Weighted clusters for the spin-1/2 J–Q model on the rectangular lattice, J = (0.5, 1), Q = 1

Spins 1/2 sit on the infinite rectangular lattice (a square lattice of coupled chains). Its 2D cell has one site (A), and A(1,0) is A shifted by (1,0) cells. Each cell's two bonds form two symmetry classes:
class 1, J₁ = 0.5: A–A(1,0) (making chains)
class 2, J₂ = 1: A–A(0,1) (making chains)
H = Σ J Sᵢ·Sⱼ − Q Σ R counts each bond once, with Q = 1 and ħ = 1. Each cell has a term R on the ring A–A(0,1)–A(1,1)–A(1,0). On a ring 1–2–3–4, R = Π₁₂Π₃₄ + Π₁₄Π₂₃, with the singlet projector Πᵢⱼ = 1/4 − Sᵢ·Sⱼ. Bound the ground-state energy per site, e.

Bounds are rounded outwards (lower ones down, upper ones up), and a tiny safety margin can shift even round values. Unless stated otherwise, gaps and percentages come from the printed numbers.

Let c₁, c₂ be the means of ⟨S·S⟩ over each class and r that of ⟨R⟩ over the rings. Then e = 0.5 c₁ + c₂ − r. One bond has S·S = −3/4, 1/4 at total spin 0, 1, with levels −0.375, 0.125 in class 1; −0.75, 0.25 in class 2. R lies between 0 and 3/2. Term by term, e ≥ −0.375 − 0.75 − 1.5 = −2.6250.

Any state bounds e from above. These repeat a unit along the given cell vectors, perhaps with commuting or disjoint gates on top, so that interval arithmetic can evaluate them on the infinite lattice.
optimized unit | repeated by | e ≤
two unentangled spins | (1,1) (1,−1) | −0.875 + 10⁻⁶
one 16-site cluster | (3,2) (2,−4) | −1.1978
one 14-site cluster joined by two 4-site and one 3-site gate | (3,1) (2,−4) | −1.2622

For Anderson's cluster bound, spread one cell's total couplings, 0.5 for c₁, 1 for c₂ and −1 for r, over the matching terms in a cluster, to make an operator W. Averaged over its symmetry copies, ⟨W⟩ = e in the ground state, so e ≥ λ for its lowest eigenvalue λ. The weights can be tuned, and other terms added with weights that cancel over equivalent places, since neither changes that average. These are six of 39 clusters tried with tuned weights, each the best trade-off of bound and simplicity in its size range, except IV, picked as a weaker contrast:
I, a square with two of its eight neighbours: A, A(1,0), A(1,1), A(0,1), A(−1,0), A(0,−1)
II, a square with four of its eight neighbours: A, A(1,0), A(1,1), A(0,1), A(−1,0), A(−1,1), A(0,−1), A(1,−1)
III, A with its four neighbours and six further sites: A, A(0,1), A(0,−1), A(1,0), A(−1,0), A(0,2), A(0,−2), A(1,1), A(1,−1), A(−1,1), A(−1,−1)
IV, a class-1 bond with its six neighbours and four further sites: A, A(1,0), A(−1,0), A(2,0), A(0,1), A(0,−1), A(1,1), A(1,−1), A(−1,1), A(−1,−1), A(2,1), A(2,−1)
V, A with its four neighbours and eight further sites: A, A(0,1), A(0,−1), A(1,0), A(−1,0), A(0,2), A(0,−2), A(2,0), A(−2,0), A(1,1), A(1,−1), A(−1,1), A(−1,−1)
VI, a class-1 bond with its six neighbours and eight further sites: A, A(1,0), A(−1,0), A(2,0), A(0,1), A(0,−1), A(1,1), A(1,−1), A(−1,1), A(−1,−1), A(2,1), A(2,−1), A(0,2), A(0,−2), A(1,2), A(1,−2)

The table has certified lower bounds on e, with the number of free weights in brackets. The gap is from a row's best bound to the best trial state's energy, relative to 1.1372, that state's depth below the infinite-temperature energy −0.125.
cluster | sites | bonds by class | equal weights | tuned weights | added pair terms | added four-site terms | gap | seconds
I | 6 | 3+3 | −2.0331 | −1.5232 (4) | −1.4930 (8) | −1.4801 (17) | 19% | 0.1
II | 8 | 5+5 | −1.7774 | −1.4641 (10) | −1.4359 (22) | −1.4258 (143) | 14% | 0.7
III | 11 | 6+8 | −1.5210 | −1.4210 (3) | −1.3931 (9) | −1.3842 (71) | 11% | 4
IV | 12 | 9+8 | −1.5969 | −1.4331 (5) | −1.4116 (12) | −1.4073 (140) | 13% | 14
V | 13 | 8+8 | −1.4889 | −1.4065 (4) | −1.3753 (14) | not run | 9.9% | 1
VI | 16 | 11+12 | −1.4951 | −1.3842 (8) | −1.3704 (23) | not run | 9.5% | 28
On VI, tuned weights close 48% of the gap from −1.4951 and added pair terms 5.9%. The 11 sites of III beat the 12 of IV by 0.0231.

Number the sites of VI from 1 to 16. Each row's terms share its weight evenly.
for | terms | equal weight | mean in a ground state of that W | tuned weight
c₁ | 1–2 | 1/22 | −0.322 | 0.32
c₁ | 1–3, 2–4 | 1/11 | −0.286 | 0.07
c₁ | 5–7, 6–8 | 1/11 | −0.382 | 0.16
c₁ | 5–9, 6–10, 7–11, 8–12 | 2/11 | −0.304 | 0.17
c₁ | 13–15, 14–16 | 1/11 | −0.625 | −0.22
c₂ | 1–5, 1–6, 2–7, 2–8 | 1/3 | −0.347 | 1.1
c₂ | 3–9, 3–10, 4–11, 4–12 | 1/3 | −0.443 | −0.36
c₂ | 5–13, 6–14, 7–15, 8–16 | 1/3 | −0.297 | 0.26
r | 1–5–7–2, 6–1–2–8 | −0.25 | 0.914 | −0.23
r | 2–7–11–4, 3–9–5–1, 8–2–4–12, 10–3–1–6 | −0.5 | 0.903 | −0.5
r | 5–13–15–7, 14–6–8–16 | −0.25 | 1.062 | −0.27
Equal weights let c₁ be −0.625 on 13–15 but −0.286 on the equivalent 1–3. Tuning gives these two terms the weights −0.11 and 0.035, and both means become −0.309 in a mixture of the tuned W's lowest states. For total Sᶻ = 0, 1, 2, 3, 4, W's lowest levels are −1.3842, −1.3803, −1.3721, −1.3166, −1.2400, and no other sector goes below the least of them. With these rounded weights, interval Cholesky factorization proves W ≥ −1.3843, so e ≥ −1.3843. The table's −1.3842 comes from a separate certificate, with the weights tuned to seven decimals.

That optimum still tells apart operators that the lattice makes equivalent. Added terms equalize the sets (a), (b) and (c) in turn, each the best of up to four tried, using seven of the 15 further free weights.
set | added terms | mean just before its turn | weight
(a) | S·S on 1–7, 1–8, 2–5, 2–6 | 0.172 | −0.22
(a) | S·S on 1–9, 1–10, 2–11, 2–12 | 0.174 | −0.32
(a) | S·S on 3–5, 3–6, 4–7, 4–8 | 0.195 | 0.21
(a) | S·S on 5–15, 6–16, 7–13, 8–14 | 0.192 | 0.12
(a) | S·S on 9–13, 10–14, 11–15, 12–16 | 0.227 | 0.21
(b) | S·S on 1–11, 1–12, 2–9, 2–10 | −0.145 | −0.08
(b) | S·S on 3–7, 3–8, 4–5, 4–6 | −0.136 | 0.07
(b) | S·S on 9–15, 10–16, 11–13, 12–14 | −0.153 | 0.01
(c) | S·S on 1–4, 2–3 | 0.153 | −0.14
(c) | S·S on 5–11, 6–12, 7–9, 8–10 | 0.160 | 0.14
The eleven earlier weights are now 0.15, 0.12, 0.12, 0.23, −0.12, 0.86, −0.36, 0.5, −0.41, −0.45, −0.14. With this rounding, W ≥ −1.3720, so e ≥ −1.3720, a gain of 0.0123. With unrounded weights, the three steps bring 93%, 3% and 4% of the gain. The table's −1.3704 comes from a separate certificate, with all 23 free weights tuned to seven decimals.

The best lower bound is the table's entry for VI with added pair terms, whose certificate isn't printed. So −1.3704 ≤ e ≤ −1.2622, which is 0.3872 to 0.4954 below the unentangled state's −0.875. Diagonalizing 18 sites with periods (3,3) (3,−3) gives an uncertified −1.3462.
uncertified mean | optimum of cluster VI | best trial state | difference × coefficient in e
c₁ | −0.3074 | −0.2765 | 0.0155
c₂ | −0.3621 | −0.3608 | 0.0013
r | 0.8546 | 0.7631 | 0.0915
The last column adds up to 0.1083, which differs from cluster VI's gap of 0.1082 owing to rounding.

Retuning cluster V, without added terms, at other values of Q gives these bounds, beside its uncertified means:
Q | e ≥ | c₁ | c₂ | r
0.25 | −0.7578 | −0.28 | −0.41 | 0.84
0.5 | −0.9710 | −0.29 | −0.40 | 0.86
0.75 | −1.1878 | −0.29 | −0.39 | 0.87
1.25 | −1.6264 | −0.30 | −0.37 | 0.88
1.5 | −1.8471 | −0.30 | −0.37 | 0.88
2 | −2.2897 | −0.31 | −0.36 | 0.89
Used as a trial state at another Q, the original ground state has energy e + (−r)(Q − 1), which can't be below that row's bound. Since e ≤ −1.2622, Q = 2 gives r ≤ (−2.2897 + 1.2622)/(−1) ≤ 1.028 and Q = 0.25 gives r ≥ (−0.7578 + 1.2622)/0.75 ≥ 0.672.